Is there a gap in a qutrit chain with the moves 02 ↔ 11 and 12 ↔ 21?

Each site of an infinite chain has the states |0⟩, |1⟩, |2⟩, and H = Σhᵢ, where hᵢ acts on 2 consecutive sites as P₁ + P₂ + 2P₃, with orthogonal projectors on
P₁: |02⟩ − |11⟩
P₂: 3|12⟩ − |21⟩
P₃: the span of |01⟩, |10⟩, |22⟩
Bound Δ, the infimum of the positive spectrum over all finite defects and domain walls between zero-energy states.

All bounds are rounded outwards (lower ones down, upper ones up). The percentage width comes from the printed bounds, as does the percentage after “at least”, which is rounded down.

The moves conserve the count N(1) + 2N(2). Up to period 3, the repeating pattern on which no term acts is 0.

Upper bounds. H maps a finite defect in such patterns only to other shapes and positions of it, and any positive level among these is at least Δ. A search of hundreds of defects for low levels gave these examples:
- …000 201 000… and …000 1101 000… form a closed class, which stays in place. On it 2H = [[9,−1], [−1,17]]. Here the lowest level is (13 − √17)/2 ≤ 4.439.
- …000 1 000… cannot move. On it H = 4.
- …000 2 000… and …000 11 000… form a closed class, which stays in place. On it 2H = [[1,−1], [−1,9]]. Here the lowest level is (5 − √17)/2 ≤ 0.438448.

On 3 sites, h₁+h₂ splits the strings on which it acts into connected classes:
001 (and 3 more with this spectrum): 2
002 011 (and 1 more with this spectrum): [[1,−1], [−1,5]]/2, characteristic polynomial x² − 3x + 1, eigenvalues (3 − √5)/2, (3 + √5)/2
010 (and 2 more with this spectrum): 4
012 021 102 111: [[29,−3,0,0], [−3,6,0,−5], [0,0,25,−5], [0,−5,−5,10]]/10, characteristic polynomial 10x⁴ − 70x³ + 159x² − 123x + 19, eigenvalues 0.203, 1.19, 2.66, 2.94
022 112 121 202 211: [[25,−5,0,0,0], [−5,14,−3,0,0], [0,−3,10,0,−3], [0,0,0,5,−5], [0,0,−3,−5,6]]/10, characteristic polynomial 400x⁵ − 2400x⁴ + 4964x³ − 4256x² + 1285x − 2, eigenvalues 0.00156, 0.733, 1.11, 1.46, …
120 210: [[9,−3], [−3,21]]/10, characteristic polynomial 5x² − 15x + 9, eigenvalues (15 − 3√5)/10, (15 + 3√5)/10
122 212 221: [[29,−3,0], [−3,10,−3], [0,−3,21]]/10, characteristic polynomial 100x³ − 600x² + 1091x − 564, eigenvalues 0.882, 2.17, 2.95

A short certificate, checked exactly, is M = 0.25{h₁,h₂} + 0.4{h₂,h₃} + 0.35{h₃,h₄} + 0.4{h₁,h₃} + 0.6{h₂,h₄} + {h₁,h₄} + ΣᵢΣ_P aᵢ(P) g(P) Pᵢ ≥ 0, where h = Σg(P) P:
projector | g | a₁, a₂, a₃, a₄ | g − Σa
P₁ | 1 | 0.1, 0.18, 0.19, 0.14 | 0.39
P₂ | 1 | 0.05, 0.02, 0.6, −0.06 | 0.39
P₃ | 2 | 0.01, 0.65, 0.9, 0.05 | 0.39
The anticommutators have total weight 1 at each distance up to 3, as in H², and farther terms commute and have products ≥ 0. So the translates of M add up to at most H² − 0.39H, and Δ ≥ 0.39.

Lower bounds. Let εₘ be the least nonzero level of m consecutive terms with open ends. Terms more than 1 apart commute, so their products are ≥ 0, and ‖h‖ ≤ 2. Squaring the block and adding its translates, as Knabe did, then gives Δ ≥ (mεₘ − 2)/(m − 1). Gosset and Mozgunov's weights j(m + 1 − j) on the terms give (28/27)(ε₆ − 3/14) at m = 6. More flexibly, a semidefinite program makes Σᵢⱼhᵢhⱼ/(m − |i − j|) − γΣhᵢ/m + Y⊗1 − 1⊗Y ≥ 0 on the block, where Y acts on the excited states of m − 1 terms, within each class of strings that they connect. Over all translates Y cancels and only distant products are missing, so H² ≥ γH and Δ ≥ γ.
m | largest matrix | εₘ ≥ | in the class of | Knabe | Gosset–Mozgunov | unknowns in Y | γ | seconds
2 | 5 | 0.00156 | 022 | none | none | 5 | fails (≈ −0.58) | 0.02
3 | 12 | 0.2013 | 0122 | none | none | 47 | 0.438447 | 0.08
4 | 30 | 0.3108 | 00222 | none | none | – | not run | 0.03
5 | 76 | 0.3819 | 000002 | none | 0.105 | – | not run | 0.07
6 | 196 | 0.3819 | 0000002 | 0.0582 | 0.173 | – | not run | 0.2

What mattered at m = 3. Each version of that inequality is limited by a worst block state (uncertified), whose products at distance 0, 1, … add up to about the best γ, in units of its energy. With Y = 0 it has 2, 40, 58% of its energy on successive terms, whereas Y forces equal shares.
version | % of its energy in the leading parts of h | products by distance | γ
Y = 0 | P₁: 56, P₃: 31, P₂: 13 | 1.308, −1.652, 0.031 | none
no products beyond distance 1 | P₁: 67, P₃: 33 | 1.333, −1.333 | none
full | P₁: 86, P₃: 14 | 1.136, −0.970, 0.272 | 0.438447

So 0.438447 ≤ Δ ≤ 0.438448, a width of under 0.001% of the upper bound. The level ε₆ ≤ 0.3820, with 24, 9, ≈0, ≈0, 19, 48% of its energy on successive terms (averaged over its degenerate states), lies at least 12% below Δ: the ends put it inside the bulk gap.